Hydrogen in a lens-shaped cavity and an electric field

Hard paraboloids keep an electron to r + z < 3 and r − z < 8, with H = −½∇² − 1/r + 0.05z, in atomic units. Enclose E, the lowest level with L_z = 0, in the 3D continuum.

Bounds are rounded outwards (lower ones down, upper ones up), as are the least and greatest ratios before they are added. Gaps come from the printed numbers.

The cavity runs from z = −4 to 1.5, so the free atom gives E ≥ −0.5 − 0.2.

With ξ = r + z, η = r − z and ψ = f(ξ)g(η), r(H − ε)ψ/ψ = α(ξ) + β(η) − 1, where
  αf = −ξf″ − f′ + (0.0125ξ² − ½εξ)f,
  βg = −ηg″ − g′ + (−0.0125η² − ½εη)g.
For positive f and g that vanish at the wall, min α + min β ≥ 1 proves E ≥ ε, and max α + max β ≤ 1 proves E ≤ ε, since (H − ε)ψ/ψ then has one sign (Barta). Put ξ = 3t in f and η = 8t in g, with derivatives in t from now on. When a quotient's numerator and denominator are expanded in t^j(1 − t)^(n − j), it is a weighted mean of the ratios of their coefficients.

At ε = −0.5:
  12αf = −4t f″ − 4f′ + (9t + 1.35t²)f, and a finite α needs f″(1) = −f′(1),
  f = (1 − t)(8 − 7t + 4t² − t³) = 8 − 15t + 11t² − 5t³ + t⁴,
  α = (60 − 44t + 11.8t² + 26.55t³ − 3.6t⁴ − 1.35t⁵)/[12(8 − 7t + 4t² − t³)],
  with ratios 60/96 ≈ 0.6250, 256/396 ≈ 0.6465, 435.8/672 ≈ 0.6485, 397.95/588 ≈ 0.6768, 208.9/264 ≈ 0.7913, 49.4/48 ≈ 1.0292.
  βg = −0.125t g″ − 0.125g′ + (2t − 0.8t²)g, and a finite β needs g″(1) = −g′(1),
  g = (1 − t)(9 − 19t + 20t² − 10t³ + 2t⁴) = 9 − 28t + 39t² − 30t³ + 12t⁴ − 2t⁵,
  β = (3.5 + 2t − 27.45t² + 48.95t³ − 36t⁴ + 12t⁵ − 1.6t⁶)/(9 − 19t + 20t² − 10t³ + 2t⁴),
  with ratios 3.5/9 ≈ 0.3889, 23/35 ≈ 0.6571, 35.05/60 ≈ 0.5842, 29.15/60 ≈ 0.4858, 18.65/37 ≈ 0.5041, 8.05/13 ≈ 0.6192, 1.4/2 ≈ 0.7000.
Since 0.625 + 0.388 > 1, E ≥ −0.5.

At ε = −0.2:
  24αf = −8t f″ − 8f′ + (7.2t + 2.7t²)f,
  f = (1 − t)(4 − 3t + t²) = 4 − 7t + 4t² − t³,
  α = (56 − 43.2t − 10.8t² − 0.9t³ + 2.7t⁴)/[24(4 − 3t + t²)],
  with ratios 56/96 ≈ 0.583, 180.8/312 ≈ 0.579, 195.6/384 ≈ 0.509, 71.9/216 ≈ 0.333, 3.8/48 ≈ 0.079.
  βg = −0.125t g″ − 0.125g′ + (0.8t − 0.8t²)g,
  g = (1 − t)(4 − 4t + 3t² − t³) = 4 − 8t + 7t² − 4t³ + t⁴,
  β = (1 + 0.7t − 4.4t² + 5.6t³ − 3.2t⁴ + 0.8t⁵)/(4 − 4t + 3t² − t³),
  with ratios 1/4 ≈ 0.250, 5.7/16 ≈ 0.356, 8.4/27 ≈ 0.311, 6.6/24 ≈ 0.275, 2.6/11 ≈ 0.236, 0.5/2 ≈ 0.250.
Since 0.59 + 0.36 < 1, E ≤ −0.2.

Polynomials fitted to flatten α and β do better, and are checked exactly. Numerical solutions guide the fits and each ε. The ranges are taken at ε ≈ E, and gaps are relative to the free level's binding 1/2. Degrees 2 and 3 gave no enclosure.
degree | range of α | range of β | lower | upper | relative gap | seconds
4 | 0.014 | 0.13 | −0.59 | −0.28 | 0.62 | 0.2
6 | 2.8e-5 | 0.0088 | −0.367 | −0.355 | 0.024 | 0.1
8 | 3.4e-8 | 2.4e-4 | −0.35954 | −0.35926 | 5.6e-4 | 0.1
11 | 3.0e-12 | 5.6e-7 | −0.35938593 | −0.35938530 | 1.3e-6 | 0.2
15 | 4.0e-16 | 5.8e-11 | −0.359385598596 | −0.359385598529 | 1.3e-10 | 0.2
α and β approach the separation constants 0.6031 and 0.3969 (uncertified).

Varying the coefficient of z:
coefficient of z | lower | upper
−0.05 | −0.30695 | −0.30694
0 | −0.33103 | −0.33102
0.05 | −0.35939 | −0.35938
0.1 | −0.39299 | −0.39298
E is concave in that coefficient, so at 0.05 the chords give −0.68 ≤ ⟨z⟩ ≤ −0.56.